Ground-space overlaps and the gap of a qubit chain with a matrix-product ground state

On an infinite chain with the states |0⟩, |1⟩, Ω has amplitudes ⋯A(s₁)A(s₂)⋯, where
A(0) = [[1,0,2], [0,−2,0], [2,0,3]]
A(1) = [[0,2,0], [−2,0,−3], [0,−2,0]]
In H = Σhᵢ, each h projects 4 adjacent sites on the kernel of their density matrix in Ω. Bound the bulk gap Δ.

All bounds are rounded outwards (lower ones down, upper ones up). Percentages come from the printed bounds.

The entries of A(s₁)A(s₂)A(s₃)A(s₄) give the 4-site states that occur in Ω:
(1,1): 89|0000⟩ + 12|0011⟩ − 8|0101⟩ + 16|0110⟩ − 16|1001⟩ + 32|1010⟩ − 68|1100⟩ − 8|1111⟩
(1,2): −26|0001⟩ + 12|0010⟩ − 8|0100⟩ − 4|0111⟩ − 16|1000⟩ − 8|1011⟩ + 20|1101⟩ − 8|1110⟩
(1,3): 144|0000⟩ + 18|0011⟩ − 12|0101⟩ + 26|0110⟩ − 24|1001⟩ + 52|1010⟩ − 110|1100⟩ − 12|1111⟩
(2,1): 16|0001⟩ − 32|0010⟩ + 68|0100⟩ + 8|0111⟩ − 144|1000⟩ − 20|1011⟩ + 8|1101⟩ − 16|1110⟩
(2,2): 16|0000⟩ + 8|0011⟩ − 20|0101⟩ + 8|0110⟩ + 42|1001⟩ − 20|1010⟩ + 8|1100⟩ + 4|1111⟩
(2,3): 24|0001⟩ − 52|0010⟩ + 110|0100⟩ + 12|0111⟩ − 233|1000⟩ − 30|1011⟩ + 12|1101⟩ − 26|1110⟩
(3,1): 144|0000⟩ + 20|0011⟩ − 8|0101⟩ + 16|0110⟩ + 16|1001⟩ − 32|1010⟩ + 68|1100⟩ + 8|1111⟩
(3,2): −42|0001⟩ + 20|0010⟩ − 8|0100⟩ − 4|0111⟩ + 16|1000⟩ + 8|1011⟩ − 20|1101⟩ + 8|1110⟩
(3,3): 233|0000⟩ + 30|0011⟩ − 12|0101⟩ + 26|0110⟩ + 24|1001⟩ − 52|1010⟩ + 110|1100⟩ + 12|1111⟩
They span 9 of 16 dimensions. Products of length 4 span all 3×3 matrices and 6 sites have exactly 9 zero-energy states. So on any longer stretch those differ only by their end indices, and Ω is the infinite chain's only one.

Lower bounds. Let εₘ be the least nonzero level of m consecutive terms with open ends. Terms more than 3 apart commute, so their products are ≥ 0, and ‖h‖ ≤ 1. Squaring the block and adding its translates, as Knabe did, then gives Δ ≥ (mεₘ − 3²)/(m − 3), which no length below makes positive. A semidefinite program also finds a γ for which H² − γH splits into positive m-term pieces and positive distant products, so Δ ≥ γ.
m | largest matrix | εₘ ≥ | unknowns in the program | γ | seconds
4 | 64 | 0.1183 | 784 | 0.120 | 0.4
5 | 128 | 0.1391 | – | not run | 0.03
6 | 256 | 0.1359 | – | not run | 0.1
7 | 512 | 0.1368 | – | not run | 0.5
8 | 1024 | 0.1362 | – | not run | 3

The transfer map E(X) = ΣA(s)XA(s)ᵀ is [[1,2,4,2,4], [2,3,−4,4,6], [4,6,4,6,9], [2,4,−4,3,6], [4,6,4,6,9]] on X₁₁,X₁₃,X₂₂,X₃₁,X₃₃ and [[−2,−4,−6,−4], [−4,−2,−4,−6], [4,−4,−6,6], [−4,4,6,−6]] on X₁₂,X₂₁,X₂₃,X₃₂. From (x + 6)(x + 1)x²(x² + 10x − 8)(x³ − 21x² + 47x + 37) = 0 its top eigenvalue is λ = 18.33, with left eigenvector L = [[1,0,1.615], [0,0.1059,0], [1.615,0,2.610]] and right R = [[1,0,0.5137], [0,1.909,0], [0.5137,0,1.909]]. The next in modulus is −10.74, so the correlation length is 1.87.

Inner products of n-site ground states are entries of Eⁿ, here block by block:
E²: [[41,64,20,64,100], [24,41,−12,40,68], [80,128,20,128,205], [24,40,−12,41,68], [80,128,20,128,205]]; [[12,24,40,20], [24,12,20,40], [−40,40,64,−64], [40,−40,−64,64]]
E³: [[777,1250,132,1250,2012], [410,667,−4,668,1086], [1492,2406,196,2406,3881], [410,668,−4,667,1086], [1492,2406,196,2406,3881]]; [[−40,−176,−288,−72], [−176,−40,−72,−288], [432,−432,−688,688], [−432,432,688,−688]]
They fix δ = ‖G_XY G_YZ − G_XYZ‖, where G projects on the zero-energy states of adjacent stretches X, Y, Z. Following Fannes, Nachtergaele and Werner, cover the chain by blocks XY of m terms, s = |X| = |Z| sites apart. Each is at least εₘ(1 − G), and those projectors add up to an operator with gap at least 1 − 2δ. Averaging over the s placements gives Δ ≥ (s/m)εₘ(1 − 2δ):
4+3+4 sites: δ ≤ 0.554, no bound
4+4+4 sites: δ ≤ 0.354, Δ ≥ (4/5)·0.1391·0.292 ≥ 0.0324
5+4+5 sites: δ ≤ 0.353, Δ ≥ (5/6)·0.1359·0.294 ≥ 0.0332
5+5+5 sites: δ ≤ 0.217, Δ ≥ (5/7)·0.1368·0.566 ≥ 0.0553
6+5+6 sites: δ ≤ 0.217, Δ ≥ (6/8)·0.1362·0.566 ≥ 0.0578
Nachtergaele's martingale method instead sorts an excitation by the leftmost site Z at which it leaves the ground space. If YZ has n sites and m terms, X is infinite and δ√n < 1, then Δ ≥ εₘ(1 − δ√n)²/m:
∞+6+1 sites: δ ≤ 0.185, δ√7 ≤ 0.49, Δ ≥ 0.1183·0.51²/4 ≥ 0.00769
∞+7+1 sites: δ ≤ 0.11, δ√8 ≤ 0.312, Δ ≥ 0.1391·0.688²/5 ≥ 0.0131
∞+8+1 sites: δ ≤ 0.065, δ√9 ≤ 0.195, Δ ≥ 0.1359·0.805²/6 ≥ 0.0146
∞+9+1 sites: δ ≤ 0.0383, δ√10 ≤ 0.122, Δ ≥ 0.1368·0.878²/7 ≥ 0.0150
∞+10+1 sites: δ ≤ 0.0226, δ√11 ≤ 0.075, Δ ≥ 0.1362·0.925²/8 ≥ 0.0145

One site has density matrix [[0.960,0], [0,0.040]]. A single mode Σₓe^(ikx)(Oₓ − ⟨O⟩)Ω is orthogonal to Ω, so Δ is at most its energy f/S, where f and S are the Fourier sums over all x of ⟨O₀†HOₓ⟩ and of the connected Cₓ = ⟨O₀†Oₓ⟩. Cₓ and S come from unrounded values. Leaving out each O that repeats a bound:
O | ⟨O⟩ | C₀, C₁, C₂ | f | k | S | Δ ≤
|0⟩⟨0| | 0.960 | 0.0387, 0.0144, 0.00271 | 0.05939 + 0.01383 cos k + 0.0007538 cos 2k − 3.537×10⁻⁶ cos 3k | 0 | 0.07410 | 0.999
|0⟩⟨1| | 0 | 0.0403, −0.0187, 0.0242 | 0.0380 + 0.0334 cos k + 0.0164 cos 2k − 0.0115 cos 3k | π | 0.226 | 0.144
|1⟩⟨0| | 0 | 0.960, −0.0187, 0.0242 | 1.578 + 1.220 cos k − 0.2801 cos 2k − 0.1498 cos 3k | π | 1.146 | 0.199
Optimizing a plane wave of one tensor that replaces the A's on 1, 2, 3, 4, 5, 6 sites (9, 18, 36, 72, 144, 288 parameters, 0.9 s) gives Δ ≤ 0.135, 0.135, 0.134, 0.134, 0.134, 0.134 at k = π.

So 0.120 ≤ Δ ≤ 0.134, a width of 10% of the upper bound. Overlapping blocks reach 43% of the upper bound, and the martingale method 11%.